Two qubits with YY coupling, and two modes with longitudinal and transverse coupling

With Pauli matrices X, Y, Z and untruncated oscillators a and b, in units of a's quantum,
H = 0.5(Z₁ + Z₂) + 0.25Y₁Y₂ + a†a + 0.5b†b + 0.5Z₁(a + a†) + 0.4(X₁ − X₂)(b + b†).
Bound the ground energy E from below, by sums of squares and by constraints on the ground state's moments.

Bounds are rounded outwards (lower ones down, upper ones up). Gaps and percentages come from the printed numbers, unless stated otherwise.

H is real and commutes with Z₁Z₂(−1)^(b†b). A Ritz state with up to 16 quanta gives E ≤ −1.6489059, which is S ≈ 0.618 below the uncoupled level at −1.031. Dropping the squares A†A with A = 0.5Z₁ + a and 0.5A†A with A = 0.8(X₁ − X₂) + b leaves −0.89 + 0.5(Z₁ + Z₂) + 0.64X₁X₂ + 0.25Y₁Y₂, so E ≥ −1.9634, a gap of 0.51 S.

Any other squares A†A may be dropped too, if what remains acts on the qubits alone. Letting A combine a, a†, b, b† and qubit operators of the same symmetry gives −1.7570, closing 66% of that gap. Further terms in A, the best pair first, with the runners-up in brackets:
iY₁b and iY₁b†: −1.7057, 82% closed (in their place, the pair with iY₁a would reach about −1.7057 and that with X₁X₂b −1.7328).
Z₁X₂b and Z₁X₂b†: −1.6765, 91% closed (in their place, the pair with iY₁Z₂b would reach about −1.6881 and that with Z₂b −1.6903).
Z₁a and Z₁a†: −1.6659, 95% closed (in their place, the pair with X₁Z₂b would reach about −1.6666 and that with iY₂b −1.6675).
iY₂b and iY₂b†: −1.6581, 97% closed (in their place, the pair with X₁Z₂b would reach about −1.6590 and that with X₂b −1.6602).
X₂b and X₂b†: −1.6557, 98% closed (in their place, the pair with X₁b would reach about −1.6561 and that with X₁Z₂b −1.6571).

Pruned and rounded, such a certificate is H = R + Σ Qᵢⱼvᵢ†vⱼ, with Q positive semidefinite and given by its lower triangle:
v = (1, Z₁, Z₂, X₁X₂, iY₁X₂, Y₁Y₂, a, a†, iY₁b, iY₁b†),
Q = [0.123; 0.057, 0.475; 0.055, 0.026, 0.027; 0.101, −0.055, 0.046, 0.141; −0.256, −0.209, −0.116, −0.179, 0.567; −0.099, −0.047, −0.045, −0.083, 0.209, 0.083; 0.004, 0.406, 0.002, 0.045, −0.021, −0.003, 0.965; −0.004, 0.094, −0.002, −0.045, −0.021, 0.003, 0, 0.035; 0.074, 0.355, 0.034, −0.082, −0.253, −0.06, −0.015, 0.112, 0.436; 0.074, 0.045, 0.034, 0.082, −0.147, −0.06, 0.112, −0.015, 0, 0.064].
Expanding reproduces H's terms with oscillators, for example:
Z₁a: 0.406 + 0.094 = 0.5
X₁b: 0.355 + 0.045 = 0.4
X₂b: −0.253 − 0.147 = −0.4
a†a: 0.965 + 0.035 = 1
b†b: 0.436 + 0.064 = 0.5
a: 0.004 − 0.004 = 0
Z₂a: 0.002 − 0.002 = 0
iY₁b: 0.074 − 0.074 = 0
iY₂b: −0.06 + 0.06 = 0
X₁X₂a: 0.045 − 0.045 = 0
What remains is R = −1.515 + 0.028(Z₁ − Z₂) + 0.216(X₁X₂ + Y₁Y₂) − 0.218Z₁Z₂, whose lowest eigenvalue gives E ≥ −1.733. This short version closes 73% of the first gap.

Allowing every A that is linear in the oscillators is the same as minimizing ⟨H⟩ over moments of degree 2 with all ⟨A†A⟩ ≥ 0, and gives −1.6534. An eigenstate also has ⟨[H, O]⟩ = 0, which that optimum violates. Of the most violated cases, these four gain most, with shares from unrounded bounds:
[H, Z₁a] = −0.5 − Z₁a + 0.5iX₁Y₂a − 0.8i(Y₁ab + Y₁b†a) has the mean 0.026. Imposed alone, it closes 5.7% of what is left.
[H, X₂ab] = 0.4a − 0.4X₁X₂a − 0.5Z₁X₂b − 1.5X₂ab + iY₂ab − 0.5iY₁Z₂ab has the mean 0.024. Imposed alone, it closes 3.0% of what is left.
[H, X₁Z₂b] = −0.4Z₂ + 0.4iX₁Y₂ − 0.5X₁Z₂b + iY₁Z₂b + i(Y₁Z₂ab + Y₁Z₂a†b) + 0.8i(X₁Y₂b² + X₁Y₂b†b) has the mean −0.022. Imposed alone, it closes 2.9% of what is left.
[H, Z₂a] = −0.5Z₁Z₂ − Z₂a + 0.5iY₁X₂a + 0.8i(Y₂ab + Y₂b†a) has the mean 0.019. Imposed alone, it closes 2.7% of what is left.
A ground state has ⟨O†[H, O]⟩ ≥ 0 as well, since O cannot lower its energy. The cases that limit the fourth moments are
O = a²: ⟨Z₁a†²a + 2a†²a²⟩ ≤ 0.
O = ab: ⟨0.4(X₁a†b†a − X₂a†b†a) + 0.5Z₁a†b†b + 1.5a†b†ab⟩ ≤ 0.
O = b²: ⟨0.8(X₁b†²b − X₂b†²b) + b†²b²⟩ ≤ 0.

In the table O runs over the products whose commutator fits the degree, and ⟨Oᵢ†[H, Oⱼ]⟩ is a positive matrix.
constraints | moments | lower bound | gap/S | time
degree 2: squares | 65 | −1.6534 | 0.0073 | 20 ms
and [H, O] | 65 | −1.6514 | 0.0040 | 20 ms
and O†[H, O] | 65 | −1.6514 | 0.0040 | 40 ms
degree 4: squares alone | 291 | −1.6534 | 0.0073 | 0.2 s
and O†[H, O] for O = a², ab, b² | 291 | −1.6503 | 0.0023 | 0.2 s
and [H, O] | 291 | −1.64916 | 4.1e-4 | 0.2 s
and O†[H, O] | 291 | −1.6489096 | 6.0e-6 | 0.8 s
Squares of degree 4 alone gain nothing, as their quartic terms cannot cancel. The solver's residuals are bounded with the ground state's ‖aᵏψ‖ ≤ 0.5ᵏ and ‖bᵏψ‖ ≤ 1.6ᵏ, which follow from taking those powers for O. Maximizing ⟨H⟩ under the last row's constraints gives E ≤ −1.6441 with no trial state.

With ⟨H⟩ held below the Ritz bound, the sixth row encloses these moments of the equal mixture of ground states:
moment | first row's optimum (uncertified) | proved
⟨Z₁⟩ | −0.604 | [−0.620, −0.609]
⟨Z₂⟩ | −0.521 | [−0.54, −0.52]
⟨Y₁Y₂⟩ | −0.099 | [−0.0994, −0.0986]
⟨Z₁a⟩ | −0.297 | [−0.296, −0.290]
⟨X₁b⟩ | −0.958 | [−0.96, −0.93]
⟨X₂b⟩ | 1.072 | [1.03, 1.06]
⟨a²⟩ | 0.148 | [0.145, 0.148]
⟨a†a⟩ | 0.116 | [0.114, 0.118]
⟨b†b⟩ | 1.478 | [1.41, 1.46]